Raising a 2-RDM bound without knowing the answer: three Ge–H σ bonds of germane with its Ge–H5 bond stretched to 2.60 Å

Germane (GeH₄, SMILES [GeH4]), with its Ge–H5 bond stretched from 1.48 to 2.60 Å. Bond lengths in Å: Ge–H3, Ge–H4 1.48. We keep 6 electrons in 6 delocalized RHF/def2-SVP orbitals, named by their main parts, and freeze the other 30. Filled in the mean field: 1 = σ(Ge–H3) + σ(Ge–H4), 2 = σ(Ge–H3) − σ(Ge–H4), 3 = σ(Ge–H5). Empty: 4 = σ*(Ge–H5), 5 = σ*(Ge–H3) − σ*(Ge–H4), 6 = σ*(Ge–H3) + σ*(Ge–H4).

H = Σ h_pq E_pq + ½ Σ (pq|rs)(E_pq E_rs − δ_qr E_ps), where E_pq = a_p†a_q + b_p†b_q, and a and b annihilate up and down electrons. Our bounds are for this finite model, defined by these rounded integrals, with h_pq = h_qp, (pq|rs) = (qp|rs) = (rs|pq) and all others zero. Repulsion integrals under 12 were replaced by their mean field. All energies are in millihartree.
h11 = −2225, h22 = −2036, h33 = −1613, h44 = −1582, h55 = −1433, h66 = −1532, h13 = 32, h14 = −67, h16 = −85, h25 = 22, h34 = −171, h36 = −9, h46 = −56
(11|11) = 433, (11|22) = 412, (11|33) = 230, (11|44) = 277, (11|55) = 361, (11|66) = 411, (22|22) = 417, (22|33) = 216, (22|44) = 257, (22|55) = 367, (22|66) = 395, (33|33) = 393, (33|44) = 367, (33|55) = 237, (33|66) = 219, (44|44) = 377, (44|55) = 272, (44|66) = 263, (55|55) = 367, (55|66) = 354, (66|66) = 415
(12|12) = 149, (13|13) = 20, (14|14) = 28, (15|15) = 41, (16|16) = 68, (25|25) = 67, (26|26) = 72, (34|34) = 122, (35|35) = 14, (45|45) = 20, (46|46) = 18, (56|56) = 72
(11|13) = −30, (11|16) = 16, (11|25) = −31, (11|34) = 69, (11|46) = 21, (22|13) = −33, (22|16) = −21, (22|25) = −41, (22|34) = 63, (22|36) = 14, (22|46) = 21, (33|13) = 36, (33|14) = 19, (33|16) = 16, (33|25) = 23, (33|34) = −76, (44|13) = 27, (44|14) = 24, (44|16) = 28, (44|25) = 26, (44|34) = −41, (55|13) = −13, (55|16) = −12, (55|34) = 63, (55|46) = 13, (66|13) = −34, (66|25) = −45, (66|34) = 65, (66|46) = 17
(12|15) = −36, (12|23) = −27, (12|24) = −16, (12|26) = −80, (12|35) = 31, (12|45) = 36, (12|56) = 91, (13|14) = 18, (13|25) = 21, (13|34) = −12, (14|16) = 13, (14|25) = 22, (14|34) = 15, (15|23) = 15, (15|24) = 16, (15|26) = 44, (15|56) = −38, (16|25) = 43, (16|36) = −14, (23|26) = 19, (23|56) = −21, (24|26) = 15, (24|56) = −15, (25|36) = −14, (25|46) = −13, (26|35) = −19, (26|45) = −19, (26|56) = −63, (35|45) = 16, (35|56) = 18, (45|56) = 20

We want a good lower bound on the energy E of the lowest singlet, and will compare with a trial state only at the end. The variational 2-RDM (two-electron reduced density matrix) lower bound, or bootstrap, is a semidefinite program. Its unknowns are the one- and two-body moments (expectation values), and it minimizes ⟨H⟩ under conditions that the true state meets. The moments that it finds, the minimizer, need not be those of any state. They can be taken real, and averaged over spin rotations and the changes of orbitals' signs that leave H unchanged. We start with the sum rules ⟨N⟩ = 6, ⟨E_pq N⟩ = 6⟨E_pq⟩ and ⟨S²⟩ = 0, and with ⟨O†O⟩ ≥ 0 for every O that removes two electrons (the P condition), adds two (Q) or moves one (G). At each step we try further conditions, going on to larger ones, up to a limit, if none gains much. We shortlist them by their results, and from that list keep the cheapest that gains at least two thirds as much as the best.

For orbital 1, say, α1 = a1†a1, β1 = b1†b1, α1′ = 1 − α1, n1 = E11, m1 = 2 − n1, S1 is its spin, and z1 and s1 project on zero and single occupation. Numbers are computed in floating point unless they are called proved. Proved bounds are rounded outwards. Unproved energies and gains can be off by 1 in their last digit, as we round them so that they add up. Working uses the printed numbers, an expectation value given without working uses the unrounded moments, and a 0 may be a small number rounded.

Step 1. P, Q and G give −7476.806. We show a few of the moments, rounded, in units of 10⁻⁴.
moment | meaning | minimizer
n4 | electrons in σ*(Ge–H5) | 1743
m3 | holes in σ(Ge–H5) | 1721
m2 | holes in orbital 2 | 260
m3n4 | holes in σ(Ge–H5) times electrons in σ*(Ge–H5) | 3410
m2n5 | holes in orbital 2 times electrons in orbital 5 | 382
m2n6 | holes in orbital 2 times electrons in orbital 6 | 375
S1·S2 | spin correlation of orbital 1 and orbital 2 | −30
S5·S6 | spin correlation of orbital 5 and orbital 6 | −22
S4·S5 | spin correlation of σ*(Ge–H5) and orbital 5 | −17
E43² | a pair from σ(Ge–H5) to σ*(Ge–H5) | −5479
E61² | a pair from orbital 1 to orbital 6 | −1277
E62² | a pair from orbital 2 to orbital 6 | −1248

Erdahl's T1 condition is ⟨O†O + OO†⟩ ≥ 0 for any sum O of products of three annihilators. The three-body terms cancel. T2 is like T1, but for products of a creator followed by two annihilators. The negative eigenvalues of the whole T1 matrix, over spin orbitals, add up to −2477 in those units, with most weight on products of the orbitals 126 (9%), 345 (8%), 134 (5%) and 136 (4%). Those of T2 add up to −13114, led by 4†16 (2%), 2†34 (2%), 2†16 (2%) and 4†36 (2%).

To find the numbered tests, we scan thousands of simple inequalities at the minimizer, and pick a few that it breaks, favouring short ones with a large estimated gain.

(1) W = 2 S5·S6 + S2·S6 vanishes unless orbital 6 has an unpaired electron. If only orbital 5 has one too, W ≥ −3/2, and if only 2 has, W ≥ −¾. If both have, W is ¾ in the quartet and −¾ ± ½√3 in the doublets. So, rounding down, W ≥ −(13/8) s6.
⟨(13/8) s6 + 2 S5·S6 + S2·S6⟩ = (13/8)(23) + 2(−22) + (−9) ≈ −15.6, which is impossible.

(2) X = α4 + α5 − α3′ takes integer values, so X(X − 1) ≥ 0.
⟨½X(X − 1)⟩ = ⟨α3′ − α3′α4 − α3′α5 + α4α5⟩ = 861 − 857 − 58 + 40 = −14, which is impossible.

T2′ extends T2 by letting each of its two squares add its own single annihilators, on any of the same orbitals, to O. Braces limit O to some orbitals. Three sets in braces give the orbitals for each of O's three factors. Doublet or quartet limits O to that spin. We can ask that a few orbitals have a positive reduced density matrix, with only the electron numbers and spins that the other orbitals can complete. Its higher moments are new unknowns, shared with any other condition on those orbitals.
A condition's cost is its number of Lagrange multipliers: one for an equation or inequality, and r(r + 1)/2 for each spin block with r rows, which makes 2034 for P, Q and G. Its least eigenvalue is that of its matrix at the current minimizer, in the moments' units, with a row for each distinct product of operators. Its gain is the rise in the bound when we add it and solve again. A density matrix has a row for each allowed state. Higher moments are chosen to make the least eigenvalue as large as possible, even where kept conditions share them.
To search for good orbitals for a type of condition, we estimate the gains of many choices, solve with up to three of the most promising, and list the best. Other candidates may just take the orbitals of a numbered test. In all we solve with 18 conditions, and list 8.
condition | cost | least eigenvalue | gain
(1) alone | 1 | – | 0.026
density matrix of {4,6} | 15 | −3.1 | 0.021
T2 on {5,6} | 39 | −3.0 | 0.013
doublet T1 on {1}{5,6}{1,2,3} | 55 | −18 | 0.289
T2′ on {5,6} | 81 | −3.0 | 0.013
density matrix of {3,4,5} | 105 | −0.93 | 0.216
(1) for every choice of orbitals | 120 | – | 0.026
T1 on {1,3,4,6} | 220 | −69 | 1.420
We keep T1 on {1,3,4,6}, and the bound rises to −7475.386.

Step 2. The unit is now 10⁻⁵. From here on we mostly pick moments that have changed a lot, or that a test below depends on.
moment | meaning | last minimizer | minimizer
m1m2 | holes in orbital 1 times holes in orbital 2 | 2591 | 1951
m1m3 | holes in orbital 1 times holes in σ(Ge–H5) | 2425 | 1207
m1n4 | holes in orbital 1 times electrons in σ*(Ge–H5) | 2662 | 1520
m2n5 | holes in orbital 2 times electrons in orbital 5 | 3815 | 3144
E12E65 | electrons from orbital 2 to orbital 1 and from orbital 5 to orbital 6 | −640 | −899

The negative eigenvalues of T1 add up to −16523, led by 345 (12%), 126 (11%), 246 (6%) and 234 (6%). Those of T2 add up to −76137, led by 2†34 (3%), 3†24 (3%), 2†16 (2%) and 5†26 (2%).

(3) X = α1′ + α2′ − β6 takes integer values, so X(X − 1) ≥ 0.
⟨½X(X − 1)⟩ = ⟨β6 + α1′α2′ − α1′β6 − α2′β6⟩ = 1125 + 388 − 746 − 827 = −60, which is impossible.

(4) This tests the amplitude for moving two electrons from orbitals 1 and 5 to orbitals 2 and 6 with the T2 operators u = b5†a2a6, v = b6†a1a6 and w = b6†a3a6, writing (u,v) for ⟨u†v + vu†⟩.
(u,u) = ⟨α2β5′α6 + α2′β5α6′⟩ = ⟨α6 + α2′β5 − α2′α6 − β5α6⟩ = 1125 + 782 − 870 − 607 = 430
(v,v) = ⟨α1α6β6′ + α1′α6′β6⟩ = ⟨α6 − α1′α6 + α1′β6 − α6β6⟩ = 1125 − 767 + 746 − 959 = 145
(w,w) = ⟨α3α6β6′ + α3′α6′β6⟩ = ⟨α6 − α3′α6 + α3′β6 − α6β6⟩ = 1125 − 413 + 435 − 959 = 188
(u,v) = ⟨−a2†b6†b5a1⟩ = 353
(u,w) = ⟨−a2†b6†b5a3⟩ = −245
(v,w) = ⟨a3†a1α6 − a3†a1β6⟩ = 87 − 110 = −23
For O = 2u − 2v + w, (O,O) = 4(430) + 4(145) + 188 − 8(353) + 4(−245) − 4(−23) = −1224, which is impossible.

We solve with 15 conditions, and list 7.
condition | cost | least eigenvalue | gain
(4) with any coefficients | 6 | −143 | 0.235
(3) for every choice of orbitals | 60 | – | 0.018
T2′ on {1,3} | 81 | −5.5 | 0.000
density matrix of {1,2,6} | 105 | −13 | 0.324
T1 on {1,2,3,6} | 220 | −241 | 0.333
density matrices of {1,2,6}, {1,3,4} and {4,5,6} | 315 | −13 | 0.589
doublet T1 on {1,5}{1,6}{1,2,3,4,5} | 378 | −353 | 1.100
We keep doublet T1 on {1,5}{1,6}{1,2,3,4,5}, and the bound rises to −7474.286.

Step 3. The unit is now 10⁻⁴.
moment | meaning | last minimizer | minimizer
n4 | electrons in σ*(Ge–H5) | 1717 | 1713
z1 | orbital 1 empty | 70 | 50
S1·S2 | spin correlation of orbital 1 and orbital 2 | −30 | −47
S5·S6 | spin correlation of orbital 5 and orbital 6 | −25 | −47
E51E62 | electrons from orbital 1 to orbital 5 and from orbital 2 to orbital 6 | −652 | −772

The negative eigenvalues of T1 add up to −902, led by 345 (9%), 234 (8%), 246 (6%) and 135 (6%). Those of T2 add up to −4480, led by 3†24 (3%), 4†35 (3%), 2†16 (3%) and 4†34 (3%).

(5) This tests the amplitude for moving a pair from orbital 1 to orbital 2 with the T1 operators u = a2b2a6, v = a1b1a6, w = a3b3a6 and x = a5b5a6.
(u,u) = ⟨α2β2α6 + α2′β2′α6′⟩ = ⟨α6 + α2′β2′ − α2′α6 − β2′α6⟩ = 53
(v,v) = ⟨α1β1α6 + α1′β1′α6′⟩ = ⟨α6 + α1′β1′ − α1′α6 − β1′α6⟩ = 46
(w,w) = ⟨α3β3α6 + α3′β3′α6′⟩ = ⟨α6 + α3′β3′ − α3′α6 − β3′α6⟩ = 847
(x,x) = ⟨α5β5α6 + α5′β5′α6′⟩ = ⟨1 − α5 − β5 − α6 + α5β5 + α5α6 + β5α6⟩ = 9832
(u,v) = ⟨a2†b2†b1a1⟩ = 43
(u,w) = ⟨a3†b3†b2a2⟩ = −59
(u,x) = ⟨a5†b5†b2a2⟩ = −574
(v,w) = ⟨a3†b3†b1a1⟩ = 85
(v,x) = ⟨a5†b5†b1a1⟩ = −302
(w,x) = ⟨a5†b5†b3a3⟩ = −227
For O = 20u − 16v + 3w + x, (O,O) = 400(53) + 256(46) + 9(847) + 9832 − 640(43) + 120(−59) + 40(−574) − 96(85) − 32(−302) + 6(−227) = −6987, which is impossible.

(6) This tests the amplitude for moving an electron from σ(Ge–H5) to σ*(Ge–H5) with the T2 operators u = b4†a4a5, v = b5†a4a6 and w = b4†a3a5.
(u,u) = ⟨α4β4′α5 + α4′β4α5′⟩ = ⟨β4 − α4β4 + α4α5 − β4α5⟩ = 857 − 841 + 34 − 44 = 6
(v,v) = ⟨α4β5′α6 + α4′β5α6′⟩ = ⟨β5 − α4β5 + α4α6 − β5α6⟩ = 98 − 44 + 46 − 54 = 46
(w,w) = ⟨α3β4′α5 + α3′β4α5′⟩ = ⟨α5 + α3′β4 − α3′α5 − β4α5⟩ = 98 + 825 − 48 − 44 = 831
(u,v) = ⟨−a6†b4†b5a5⟩ = −12
(u,w) = ⟨−a4†a3β4 + a4†a3α5⟩ = −(−87) + 9 = 96
(v,w) = 0
For O = 9u + 2v − w, (O,O) = 81(6) + 4(46) + 831 + 36(−12) − 18(96) − 4(0) = −659, which is impossible.

We solve with 20 conditions, and list 10.
condition | cost | least eigenvalue | gain
(6) with any coefficients | 6 | −7.8 | 0.042
(5) with any coefficients | 10 | −12 | 0.063
density matrix of {4,5,6} | 105 | −0.94 | 0.137
T1 on {6}{1,2,3,5}{1,2,3,5} | 157 | −13 | 0.081
T2 on {4,5}†{3,4}{5,6} | 172 | −7.8 | 0.042
density matrices of {1,2,6}, {1,3,4} and {4,5,6} | 315 | −0.94 | 0.221
T2 on {4,5,6} | 423 | −7.4 | 0.086
T2′ on {4,5,6} | 606 | −7.4 | 0.086
T1 on {1,2,3,5,6} | 875 | −19 | 0.676
doublet T1 on {2,5}{1,2,4,6}{1,3,4,5,6} | 1128 | −36 | 1.600
We keep doublet T1 on {2,5}{1,2,4,6}{1,3,4,5,6}, and the bound rises to −7472.686.

Step 4.
moment | meaning | last minimizer | minimizer
m1 | holes in orbital 1 | 176 | 160
m1m2 | holes in orbital 1 times holes in orbital 2 | 155 | 99
S2·S3 | spin correlation of orbital 2 and σ(Ge–H5) | −1 | −14
E12E32 | electrons from orbital 2 to orbital 1 and from orbital 2 to σ(Ge–H5) | −5 | −18
E41E61 | electrons from orbital 1 to σ*(Ge–H5) and from orbital 1 to orbital 6 | −91 | −193

The negative eigenvalues of T1 add up to −155, led by 166 (10%), 136 (7%), 345 (6%) and 346 (5%). Those of T2 add up to −979, led by 4†34 (4%), 4†36 (4%), 3†34 (3%) and 1†16 (3%).

(7) This tests the amplitude for moving an electron from orbital 1 to σ(Ge–H5) with the T2 operators u = b1†a1a2, v = b2†a1a3 and w = b3†a1a2.
(u,u) = ⟨α1β1′α2 + α1′β1α2′⟩ = ⟨β1′ − α1′β1′ + α1′α2′ − β1′α2′⟩ = 80 − 47 + 9 − 40 = 2
(v,v) = ⟨α1β2′α3 + α1′β2α3′⟩ = ⟨β2′ − α1′β2′ + α1′α3′ − β2′α3′⟩ = 129 − 40 + 23 − 48 = 64
(w,w) = ⟨α1α2β3′ + α1′α2′β3⟩ = ⟨β3′ + α1′α2′ − α1′β3′ − α2′β3′⟩ = 834 + 9 − 26 − 48 = 769
(u,v) = ⟨−a3†b1†b2a2⟩ = 9
(u,w) = ⟨−b3†b1 + b3†b1α1′ + b3†b1α2′⟩ = −(−55) + (−1) + 9 = 63
(v,w) = ⟨−a3†b3†b2a2⟩ = 32
For O = 12u − v − w, (O,O) = 144(2) + 64 + 769 − 24(9) − 24(63) + 2(32) = −543, which is impossible.

We solve with 23 conditions, and list 12. From a long list like this one we also drop some at random, but never the best of all.
condition | cost | least eigenvalue | gain
(7) alone | 1 | – | 0.026
T2 on {1,2,3}†{1}{2,3} | 99 | −4.1 | 0.027
density matrix of {1,3,4} | 105 | −0.67 | 0.067
T2′ on {1,3,4} | 606 | −7.7 | 0.030
T1 on {1,2,3,4,6} | 875 | −9.5 | 0.133
T1 on {1,2,3,5,6} | 875 | −5.7 | 0.046
doublet T1 on {1,2,3}{1,4,6}{2,3,4,5,6} | 1431 | −11 | 0.226
density matrices of {1,2,3,4} and {1,3,4,6} | 1720 | −0.87 | 0.661
all of T1 | 2695 | −13 | 0.538
T2′ on {1,3,4,6} | 2928 | −32 | 0.293
T2 on {1,3,4,5,6}†{3,4,5,6}{3,4,5,6} | 3705 | −11 | 0.109
T2′ on {1,3,4,5,6}†{1,3,4,6}{1,4,5,6} | 9150 | −34 | 0.380
The last addition has cut the gain of T1 on {1,2,3,5,6} from 0.676 to 0.046. We keep the density matrices of {1,2,3,4} and {1,3,4,6}, and the bound rises to −7472.025.

Step 5.
moment | meaning | last minimizer | minimizer
m2m3 | holes in orbital 2 times holes in σ(Ge–H5) | 175 | 69
m2n4 | holes in orbital 2 times electrons in σ*(Ge–H5) | 211 | 91
n4n6 | electrons in σ*(Ge–H5) times electrons in orbital 6 | 154 | 55
E31² | a pair from orbital 1 to σ(Ge–H5) | 165 | 129
E12E54 | electrons from orbital 2 to orbital 1 and from σ*(Ge–H5) to orbital 5 | −62 | −76

The negative eigenvalues of T1 add up to −52, led by 166 (10%), 235 (8%), 135 (7%) and 125 (7%). Those of T2 add up to −270, led by 5†25 (5%), 6†25 (4%), 2†16 (4%) and 5†26 (3%).

We solve with 6 conditions, and list 5.
condition | cost | least eigenvalue | gain
density matrices of {1,2,5}, {1,2,6}, {1,3,5} and {1,4,5} | 420 | 0.04 | 0.014
density matrix of {3,4,5,6} | 860 | −0.04 | 0.056
doublet T1 | 2485 | −5.9 | 0.122
all of T1 | 2695 | −5.9 | 0.129
all of T2′ | 30201 | −13 | 0.531
We keep all of T2′, and the bound rises to −7471.494.

We stop here, as the conditions have grown too costly.

How much is still missing? The bound has risen by 5.312, while the sum of T2's negative eigenvalues, in units of 10⁻⁴, has gone from −13114 to 0. But that sum can't see what T2 itself misses, so a small one doesn't mean a small gap. To know, we need an upper bound.
A configuration lists the number of electrons in each orbital. The upper bound comes from a trial state, here the lowest singlet eigenvector, at −7471.451. Its main configurations, with their weights rounded down, are 222000 89.8%, 220200 7.8%, 112011 0.50%, 202002 0.32%, 202020 0.30%, 022002 0.19%. So the gap was 5.355 and is now 0.043, with 99% of it closed.

These five additions cost 33647. Leaving out each addition in turn would lose 0.000, 0.000, 0.000, 0.010 and 0.531. So doublet T1 on {2,5}{1,2,4,6}{1,3,4,5,6}, for one, could now be dropped. For comparison, P, Q and G would leave 0.697 with all of T1 at a cost of 2695, or 0.053 with all of T2′ at a cost of 30201.

For the conditions that we kept, the Lagrange multipliers write H as a constant plus terms with nonnegative expectation values (a sum-of-squares certificate, too long to print). Rounding them and the trial state, checking in exact arithmetic and rounding the result outwards proves −7471.495 ≤ E ≤ −7471.450.
Evaluating the certificate in the trial state shows where the remaining gap is, rounded so as to add up: 0.001 in P, 0.002 in Q, 0.002 in G, 0.004 in the density matrices of {1,2,3,4} and {1,3,4,6} and 0.034 in all of T2′. The other conditions have under 0.001 each.